Sturmian bounds for LiH₁₂¹⁴⁺ as a centred icosahedron

Nucleus 1 (charge 3) is at the origin; nuclei 2–13 (charge 1) are 1.2 from the origin along the cyclic shifts of (0,±2,±(√5+1)). They are held fixed. An electron in ℝ³, at distances r₁, …, r₁₃ from them, has H = −½Δ − 3/r₁ − 1/r₂ − … − 1/r₁₃ in atomic units. We enclose its ground energy E.

Bounds are rounded outwards (lower ones down, upper ones up), and the ratios Mv/v up for E's lower bound and down for its upper one. Gaps and percentages of −E come from the printed bounds.

The point group Ih makes the sites within {2–13} equivalent. The table gives the distances Rᵢⱼ, the potential of the other charges Zⱼ, and ⟨H⟩ (rounded up) in each nucleus's own 1s orbital. Distances, overlaps and matrices are shown rounded, but used unrounded.
site | to 1 | to 2–13 | Σ Zⱼ/Rᵢⱼ | 1s energy
1 | – | 1.2 (×12) | 10.0 | −14.4
2 | 1.2 | 1.26 (×5), 2.04 (×5), 2.4 | 9.33 | −8.47
Site 1 gives E ≤ −14.4, and merging all 15 units of charge gives E ≥ −112.5.

In the inner product of −½Δ + k²/2, k/rᵢ = Σₙ Pᵢₙ/n, where Pᵢₙ projects on the n² Sturmians of shell n about site i (hydrogen orbitals, all with exponent k). So H ≥ −k²/2 exactly when K = Σ ZᵢPᵢₙ/n is at most k (Birman–Schwinger). Past shell N, replacing 1/n by 1/(N+1) raises K and gives a lower bound on E, while replacing it by 0 gives an upper bound. As Σₙ Pᵢₙ = 1, either leaves a finite matrix.

For N = 1, K ≤ 7.5 + ½Σ ZᵢPᵢ₁, and that sum's nonzero eigenvalues are those of Mᵢⱼ = S(Rᵢⱼ)Zⱼ, with the overlap S(R) = (1+kR)e^(−kR). For a positive v, the top one lies between the least and greatest (Mv)ᵢ/vᵢ (Collatz–Wielandt). At k = 9.1, S(1.2) = 0.00022 and the rest are under 0.0005. With v = 1 the greatest ratio is 3.003. So K ≤ 7.5 + 3.003/2 ≤ 9.1, and E ≥ −41.405.
For the upper bound, K ≥ Σ ZᵢPᵢ₁. At k = 3.2, S(1.2) = 0.104, S(1.26) = 0.089, S(2.04) = 0.011 and S(2.4) = 0.0040. Here are M, with its columns summed over equivalent sites, and a v:
M | 1 | 2–13 | v | Mv/v
1 | 3 | 1.248 | 6 | 3.208
2 | 0.312 | 1.503 | 1 | 3.375
So K reaches 3.208 ≥ 3.2, and E ≤ −5.12.

For N = 2, K ≤ 5 + Σ Zᵢ(2Pᵢ₁/3 + Pᵢ₂/6). The ground state is positive, hence symmetric, which leaves 5 functions: the 1s, the 2s and the 2p that points away from the centroid, each summed over equivalent sites and divided by the root of their number. With w = kR, overlaps along a bond are e^(−w) times −2w²/3 (1s, 2s), 1+w−2w²/3+w³/3 (2s, 2s), 2w(1+w)/3 (1s, facing 2p), w(1+w−w²)/3 (2s, facing 2p), 1+w−w³/3 (parallel 2pσ) and 1+w+w²/3 (2pπ). At k = 7.1, let G be the Gram matrix, and d be 7.1 − 5 divided by 2Zᵢ/3 or Zᵢ/6. Then G ≤ diag(d) proves K ≤ k.
G | 1s on 1 | 2s on 1 | 1s on 2–13 | 2s on 2–13 | 2p on 2–13 | d
1s on 1 | 1.000 | 0.000 | 0.007 | −0.033 | −0.037 | 1.05
2s on 1 | 0.000 | 1.000 | −0.033 | 0.116 | 0.124 | 4.2
1s on 2–13 | 0.007 | −0.033 | 1.006 | −0.035 | −0.020 | 3.15
2s on 2–13 | −0.033 | 0.116 | −0.035 | 1.128 | 0.073 | 12.6
2p on 2–13 | −0.037 | 0.124 | −0.020 | 0.073 | 1.060 | 12.6
diag(d) − G has the positive pivots 0.0500, 3.20, 2.14, 11.4 and 11.5, so E ≥ −25.205.

More shells, with k tuned, give these bounds in interval arithmetic. Only functions invariant under Ih are needed, as the ground state is positive.
N | functions | tail 15/(N+1) | lower | upper | gap/(−E) | time
1 | 2 | 15/2 | −40.6 | −5.1 | 245% | 40 ms
2 | 5 | 5 | −24.6 | −7.2 | 120% | 20 ms
3 | 9 | 15/4 | −18.2 | −9.8 | 58% | 20 ms
4 | 14 | 3 | −15.7 | −12.0 | 26% | 20 ms
6 | 28 | 15/7 | −14.76 | −14.12 | 4.4% | 30 ms
8 | 52 | 5/3 | −14.60 | −14.32 | 1.9% | 40 ms
12 | 129 | 15/13 | −14.515 | −14.427 | 0.61% | 90 ms
16 | 260 | 15/17 | −14.496 | −14.455 | 0.28% | 0.3 s
20 | 458 | 5/7 | −14.489 | −14.466 | 0.16% | 0.8 s
From N = 12 to 20 the gap falls like N^−2.6. The upper bound passes site 1's −14.4 by N = 12. An uncertified Ritz calculation in 568 Gaussians gives −14.480.

A cut only misprices the weight beyond it. Here, uncertified, are the N = 20 trial state's weights ⟨Pᵢₙ⟩ in percent, the Gaussians' ⟨1/rᵢ⟩ = −∂E/∂Zᵢ, and the same derivative of the N = 2 lower bound.
site | n=1 | 2 | 3 | 4 | 5 | 6 | n>6 | ⟨1/rᵢ⟩ | at N=2
1 | 72.2 | 23.7 | 3.7 | 0.4 | <0.1 | <0.1 | <0.1 | 3.04 | 6.99
2 | 0.4 | 3.4 | 14.9 | 31.5 | 28.6 | 10.1 | 11.1 | 0.832 | 2.33
So ⟨−½Δ⟩ ≈ −14.48 + 3×3.04 + 12×0.832 ≈ 4.6. Cutting only some sites from 20 shells to 2 drops the lower bound from −14.49 to −24.51 for {2–13} (69% of −E) and −14.50 for {1} (0.069%).

Multiplying every length by t, at N = 20, with the nuclear repulsion U ≥ 70.97/t:
t | E | gap/(−E) | E + U at least
0.25 | [−38.4887, −38.4857] | 0.0078% | 245
0.5 | [−23.7385, −23.7326] | 0.025% | 118
0.75 | [−17.713, −17.700] | 0.073% | 76.9
1 | [−14.489, −14.466] | 0.16% | 56.4
1.25 | [−12.512, −12.475] | 0.30% | 44.2
1.5 | [−11.190, −11.133] | 0.51% | 36.1
2 | [−9.55, −9.43] | 1.3% | 25.9
E rises with t (Lieb–Simon), so each row's lower bound holds out to the next, starting from −112.5 at t = 0. That keeps E + U above Li²⁺'s −4.5 for all t ≤ 2.